Temple–Kato bounds from the top down for a well between two plateaus

A particle on the line has H = −d²/dx² + V with V = (1/2) tanh³x + 60 tanh²x (ħ²/2m = 1). E₀ < E₁ < … are its levels. Starting from a crude lower bound on E₂, enclose E₁ and then E₀.

Bounds are rounded outwards (lower ones down, upper ones up), and energy variances are rounded up. Gaps and percentages come from the rounded numbers as printed.

Put t = tanh x ∈ (−1, 1), so that t′ = 1 − t² and V = t³/2 + 60t², which tends to 119/2 on the left and 121/2 on the right.

Let E₂ mean the edge of the continuum if there is no third level. The Rosen–Morse potential V₀ = 957t²/16 has levels eₙ = 957/16 − (29/4 − n)² while 29/4 − n > 0, and a continuum from 957/16. Since
  V − V₀ + 1/3 = t³/2 + 3t²/16 + 1/3 = (t + 1)[(5/64)(t − 2)² + 27t²/64] + 1/48 ≥ 0
min–max gives E₂ ≥ 129/4 − 1/3 = 383/12 > 63/2.

Write η for a state's mean energy and σ² for its variance. For χ = tφ with φ = (sech x)^(25/4), (H − 21)χ = (t⁴/2 + 3t³/16 − t/4)φ. Averaging over the normalized φ², (n + 25/2)⟨tⁿ⁺¹⟩ = n⟨tⁿ⁻¹⟩, so ⟨t²⟩ = 2/27, ⟨t⁴⟩ = 4/279, ⟨t⁵⟩ = 0, ⟨t⁶⟩ = 8/1953, ⟨t⁷⟩ = 0 and ⟨t⁸⟩ = 16/10881. Then
  ‖χ‖² = ⟨t²⟩ = 2/27
  (χ, (H − 21)χ) = ⟨t⁵/2 + 3t⁴/16 − t²/4⟩ = 1/372 − 1/54 = −53/3348
  ‖(H − 21)χ‖² = ⟨t⁸/4 + 3t⁷/16 + 9t⁶/256 − t⁵/4 − 3t⁴/32 + t²/16⟩ = 4/10881 + 1/6944 − 1/744 + 1/216 = 3085/812448
so η₁ = 21 + (−53/3348)/(2/27) = 5155/248 and σ₁² = (3085/812448)/(2/27) − (53/248)² < 0.00559. As (H − E₁)(H − 63/2) ≥ 0, E₁ ≥ 5155/248 − 0.00559/(63/2 − 5155/248) > 20.785768.

Now E₁ ≥ 41/2 serves in Temple's inequality for the lowest level. For ψ = φ = (sech x)^(29/4), (H − 29/4)ψ = (t³/2 + 3t²/16)φ. Averaging over the normalized φ², (n + 29/2)⟨tⁿ⁺¹⟩ = n⟨tⁿ⁻¹⟩, so ⟨t²⟩ = 2/31, ⟨t³⟩ = 0, ⟨t⁴⟩ = 12/1085, ⟨t⁵⟩ = 0 and ⟨t⁶⟩ = 8/2821. Then
  (ψ, (H − 29/4)ψ) = ⟨t³/2 + 3t²/16⟩ = 3/248
  ‖(H − 29/4)ψ‖² = ⟨t⁶/4 + 3t⁵/16 + 9t⁴/256⟩ = 2/2821 + 27/69440 = 991/902720
so η = 29/4 + 3/248 = 1801/248 and σ² = 991/902720 − (3/248)² < 0.000952. Thus E₀ ≥ 1801/248 − 0.000952/(41/2 − 1801/248) > 7.262024.

Since E₀ ≤ 1801/248, also (H − 1801/248)(H − E₁) ≥ 0, and χ gives Kato's E₁ ≤ 5155/248 + 0.00559/(5155/248 − 1801/248) < 20.786704.

So 7.262024 ≤ E₀ ≤ 7.262097, a gap of 0.0010% of the zero-point energy. Numerically (uncertified) E₀ ≈ 7.2620436. On the same scale the lower bound misses it by 0.00027%, and the upper by 0.00074%. The interval 20.785768 ≤ E₁ ≤ 20.786704, around the numerical 20.7859402, is 0.0069% of the numerical spacing.